Blume–Capel model on the stacked triangular lattice, with J₁, J₂, J₃, J₃′, h and D

The infinite stacked triangular lattice consists of the integer points (x, y, z), with metric R² = x² + xy + y² + 2z². Each site has a spin S = 0 or ±1, and H = Σ J SᵢSⱼ + Σ D Sᵢ² − Σ h Sᵢ, counting each pair once, with couplings labelled by symmetry class.

class | R² | example | pairs per site
1 | 1 | (0,0,0) to (1,0,0) | 3
2 | 2 | (0,0,0) to (0,0,1) | 1
3 | 3 | (0,0,0) to (1,0,1), Δz = ±1 | 6
3′ | 3 | (0,0,0) to (1,1,0), Δz = 0 | 3

Bound the ground-state energy per site, E₀, for (J₁, J₂, J₃, J₃′, h, D) = (3, −2, 1, 1, 35, 10), (6, 2, 1, −1, 34, 14), (5, 3, 1, −2, 47, 10) and (4, 1, 1, −1, 35, 1).

With spatial averages M = ⟨S⟩, Q = ⟨S²⟩ and C = ⟨SᵢSⱼ⟩, the energy per site is E = 3J₁C₁ + J₂C₂ + 6J₃C₃ + 3J₃′C₃′ − hM + DQ. An inequality that holds in every state of a small cluster can be averaged over all the cluster's symmetry images. That makes it a linear constraint on these moments in any configuration, periodic or not. Below, a, b, c, … are the values on a cluster's sites, in order, and brackets give the classes of their pairs. Each step adds a constraint that the last optimum violates, and minimizes E again. The steps were picked from a wider search, with the final certificate known.

For (3, −2, 1, 1, 35, 10), E = −35M + 10Q + 9C₁ − 2C₂ + 6C₃ + 3C₃′. Term by term, E ≥ −55 at the moments (M, Q, C₁, C₂, C₃, C₃′) = (1, 0, −1, 1, −1, −1).
On the site a (0,0,0), the integer N = a has ⟨N⟩ = M and ⟨N²⟩ = Q, so N(N−1) ≥ 0 gives L₁ = −M + Q ≥ 0. It was −1 at the last optimum; now linear programming gives E ≥ −45 at (1, 1, −1, 1, −1, −1).
On (0,0,0), (1,0,0) [in class 1], (a+b−1)(a+b−2) ≥ 0 gives L₂ = 1 − 3M + Q + C₁ ≥ 0. It was −2; now E ≥ −27 at (1, 1, 1, 1, −1, −1).
On (0,0,0), (1,0,1) [in class 3], (a+b)(a+b−1) ≥ 0 gives L₃ = −M + Q + C₃ ≥ 0. It was −1; now E ≥ −21 at (1, 1, 1, 1, 0, −1).
On (0,0,0), (1,1,0) [in class 3′], (a+b−1)(a+b−2) ≥ 0 gives L₄ = 1 − 3M + Q + C₃′ ≥ 0. It was −2; now E ≥ −59/3 at (1/3, 1, −1, 1, −2/3, −1).
On the sites of L₂, (a+b)(a+b−1) ≥ 0 gives L₅ = −M + Q + C₁ ≥ 0. It was −1/3; now E ≥ −37/2 at (1/2, 1, −1/2, 1, −1/2, −1/2).
On the sites of L₂, −a − b + ab ≥ −1 in all 3² states, so L₆ = 1 − 2M + C₁ ≥ 0. It was −1/2; now E ≥ −15 at (1, 1, 1, 1, 0, 1).
On the tetrahedron a (0,0,0), b (1,1,0), c (1,0,1), d (0,1,1) [cd in class 1; ac, ad, bc, bd in 3; ab in 3′], N = a+b+c+d has ⟨N⟩ = 4M and ⟨N²⟩ = 4Q + 2C₁ + 8C₃ + 2C₃′, so (N−2)(N−3) ≥ 0 gives L₇ = 3 − 10M + 2Q + C₁ + 4C₃ + C₃′ ≥ 0. It was −3; now E ≥ −13 at (1/2, 1/2, 0, 1, 1/4, 0).
On (0,0,0), (0,0,1) [in class 2], (a−b)(a−b−1) ≥ 0 gives L₈ = Q − C₂ ≥ 0. It was −1/2; now E ≥ −12 at (1/2, 1/2, 0, 1/2, 1/4, 0).
On the tetrahedron a (0,0,0), b (1,0,0), c (0,1,0), d (0,0,1) [ab, ac, bc in 1; ad in 2; bd, cd in 3], N = a+b+c−d has ⟨N⟩ = 2M and ⟨N²⟩ = 4Q + 6C₁ − 2C₂ − 4C₃, so (N−1)(N−2) ≥ 0 gives L₉ = 1 − 3M + 2Q + 3C₁ − C₂ − 2C₃ ≥ 0. It was −1/2; now E ≥ −45/4 at (3/4, 3/4, 1/2, 3/4, 1/2, 1/2).
The certificate is E + 45/4 = (5/4)L₁ + (3/4)L₄ + (9/4)L₆ + (9/4)L₇ + (1/2)L₈ + (3/2)L₉, in which no term is negative. From above, a search of periodic cells suggests S = 0 at (0,0,0); otherwise S = +1, with periods (0,0,1), (2,0,0), (0,2,0) (4-site cell). Per cell SᵢSⱼ sums to 6 over 12, 3 over 4, 12 over 24 and 6 over 12 pairs, which matches the optimum, so E₀ = −45/4.
Relative to the ordering energy (a uniformly random configuration’s energy minus this one’s), 20/3 + 45/4 = 215/12, the gap went 244%, 188%, 88%, 54%, 47%, 40%, 21%, 9.8%, 4.2%, 0, and dropping one constraint reopens it to 5.1% (L₄), 0.70% (L₆), 21% (L₇), 0.47% (L₈) or 4.2% (L₉). Dropping just L₁ costs nothing. For general couplings the multipliers are (J₂ + 3h + D − 18J₁ − 24J₃ − 30J₃′)/4 on L₁, (6J₃′ + h − 6J₁ − J₂ − 12J₃ − D)/4 on L₄, (7h − 30J₁ − 7J₂ − 48J₃ − 42J₃′ − 7D)/4 on L₆, (6J₁ + J₂ + 12J₃ + 6J₃′ − h + D)/4 on L₇, (h − 6J₁ − 3J₂ − 6J₃ − 6J₃′ − D)/2 on L₈ and (6J₁ + J₂ + 6J₃ + 6J₃′ − h + D)/2 on L₉. Varying h alone, the proof holds for 34 ≤ h ≤ 38.

For (6, 2, 1, −1, 34, 14), E = −34M + 14Q + 18C₁ + 2C₂ + 6C₃ − 3C₃′. With L₁ to L₉, E ≥ −15 at (1/2, 1/2, 0, −1, 0, 1).
On the sites of L₈, (a+b−1)(a+b−2) ≥ 0 gives L₁₀ = 1 − 3M + Q + C₂ ≥ 0. It was −1, but (1/4, 3/4, −1/2, −1, −1/2, 1) still reaches −15.
On (0,0,0), (1,0,0), (0,1,0) [all pairs in class 1], (a+b+c−1)(a+b+c−2) ≥ 0 gives L₁₁ = 2 − 9M + 3Q + 6C₁ ≥ 0. It was −1; now E ≥ −331/27 at (7/27, 1, −4/9, −1, −20/27, 1).
On a (0,0,0), b (1,0,0), c (0,1,0), d (0,0,1), e (1,0,1) [ab, ac, bc, de in 1; ad, be in 2; ae, bd, cd, ce in 3], N = a+b+2c+d+e has ⟨N⟩ = 6M and ⟨N²⟩ = 8Q + 12C₁ + 4C₂ + 12C₃, so (N−2)(N−3) ≥ 0 gives L₁₂ = 3 − 15M + 4Q + 6C₁ + 2C₂ + 6C₃ ≥ 0. It was −6; now E ≥ −9 at (1/3, 1/3, 0, −1/3, 2/9, 1).
On the sites of L₄, (a−b)(a−b−1) ≥ 0 gives L₁₃ = Q − C₃′ ≥ 0. It was −2/3; now E ≥ −7 at (5/8, 5/8, 7/24, 1/4, 13/48, 5/8).
The certificate is E + 7 = L₁ + 2L₁₁ + L₁₂ + 3L₁₃. Take S = +1 where x − y ≡ 0 mod 3; otherwise S = 0 (3-site cell). Per cell SᵢSⱼ sums to 0 over 9, 1 over 3, 0 over 18 and 3 over 9 pairs, and the moments are (1/3, 1/3, 0, 1/3, 0, 1/3), so E₀ = −7.
Relative to the ordering energy, 28/3 + 7 = 49/3, the gap went 49%, 49%, 32%, 12%, 0, and dropping one constraint reopens it to 1.3% (L₁), 11% (L₁₁), 32% (L₁₂) or 12% (L₁₃). The simpler choice of S = +1 where y ≡ 0 mod 2; otherwise S = 0 (2-site cell) has moments (1/2, 1/2, 1/6, 1/2, 1/6, 1/6), so the certificate's nonzero terms are L₁₂ = 1/2 and L₁₃ = 1/3, and it lies 1/2 + 3·(1/3) = 3/2 above the lower bound.

For (5, 3, 1, −2, 47, 10), E = −47M + 10Q + 15C₁ + 3C₂ + 6C₃ − 6C₃′. With L₁ to L₁₃, E ≥ −217/10 at (7/10, 1, 2/5, 1/10, 3/20, 1).
On a (0,0,0), b (1,0,0), c (0,1,0), d (0,0,1), e (1,0,1), f (0,1,1) [ab, ac, bc, de, df, ef in 1; ad, be, cf in 2; ae, af, bd, bf, cd, ce in 3], N = a+b+c+d+e+f has ⟨N⟩ = 6M and ⟨N²⟩ = 6Q + 12C₁ + 6C₂ + 12C₃, so (N−4)(N−5) ≥ 0 gives L₁₄ = 10 − 27M + 3Q + 6C₁ + 3C₂ + 6C₃ ≥ 0. It was −23/10; now E ≥ −20 at (1, 1, 1, 1, 5/6, 1).
On the sites of L₃, (a+b−1)(a+b−2) ≥ 0 gives L₁₅ = 1 − 3M + Q + C₃ ≥ 0. It was −1/6; now E ≥ −119/6 at (11/12, 1, 5/6, 3/4, 3/4, 1).
The certificate is E + 119/6 = 10L₆ + (1/2)L₁₀ + 6L₁₃ + (5/6)L₁₄ + L₁₅. Take S = 0 where 2x − 2y + 3z ≡ 0 mod 6; otherwise S = +1 (6-site cell). Per cell SᵢSⱼ sums to 12 over 18, 4 over 6, 24 over 36 and 15 over 18 pairs, and the moments are (5/6, 5/6, 2/3, 2/3, 2/3, 5/6), so E₀ = −119/6.
Relative to the ordering energy, 20/3 + 119/6 = 53/2, the gap went 7.0%, 0.63%, 0, and dropping one constraint reopens it to 4.7% (L₆), 0.63% (L₁₀), 6.9% (L₁₃), 7.0% (L₁₄) or 0.63% (L₁₅). The simpler choice of S = 0 where x − y ≡ 0 mod 3; otherwise S = +1 (3-site cell) has moments (2/3, 2/3, 1/3, 2/3, 1/3, 2/3), so the certificate's nonzero term is L₁₀ = 1/3, and it lies (1/2)·(1/3) = 1/6 above the lower bound.

For (4, 1, 1, −1, 35, 1), E = −35M + Q + 12C₁ + C₂ + 6C₃ − 3C₃′. With L₁ to L₁₅, E ≥ −667/33 at (37/66, 1, 4/33, 8/11, −17/132, 1).
On the sites of L₃, −a − b + ab ≥ −1 in all 3² states, so L₁₆ = 1 − 2M + C₃ ≥ 0. It was −1/4; now E ≥ −637/33 at (17/33, 1, 1/33, 2/11, 1/33, 1).
On the sites of L₁₄, N = a+b+c+d+e+f has ⟨N⟩ = 6M and ⟨N²⟩ = 6Q + 12C₁ + 6C₂ + 12C₃, so (N−3)(N−4) ≥ 0 gives L₁₇ = 2 − 7M + Q + 2C₁ + C₂ + 2C₃ ≥ 0. It was −10/33; now E ≥ −19 at (2/3, 1, 1/3, 1/3, 1/3, 1).
The certificate is E + 19 = 10L₆ + 4L₁₆ + L₁₇ + 3(1 − C₃′). Take S = −1 where 2x − 2y + 3z ≡ 0 mod 6; otherwise S = +1 (6-site cell). Per cell SᵢSⱼ sums to 6 over 18, 2 over 6, 12 over 36 and 18 over 18 pairs, which matches the optimum, so E₀ = −19.
Relative to the ordering energy, 2/3 + 19 = 59/3, the gap went 6.2%, 1.5%, 0, and dropping one constraint reopens it to 9.0% (L₆), 5.1% (L₁₆) or 1.5% (L₁₇). For general couplings the multipliers are 3J₁ − 2J₂ on L₆, D − J₂ on L₁₃, (J₂ + h − 6J₁ − 12J₃)/6 on L₁₄, 6J₃ − 2J₂ on L₁₆, (6J₁ + J₂ + 12J₃ − h)/2 on L₁₇ and J₂ − 3J₃′ − D on (1 − C₃′). Varying h alone, the proof holds for 35 ≤ h ≤ 37.

The searches whose results were kept took 0.4 s.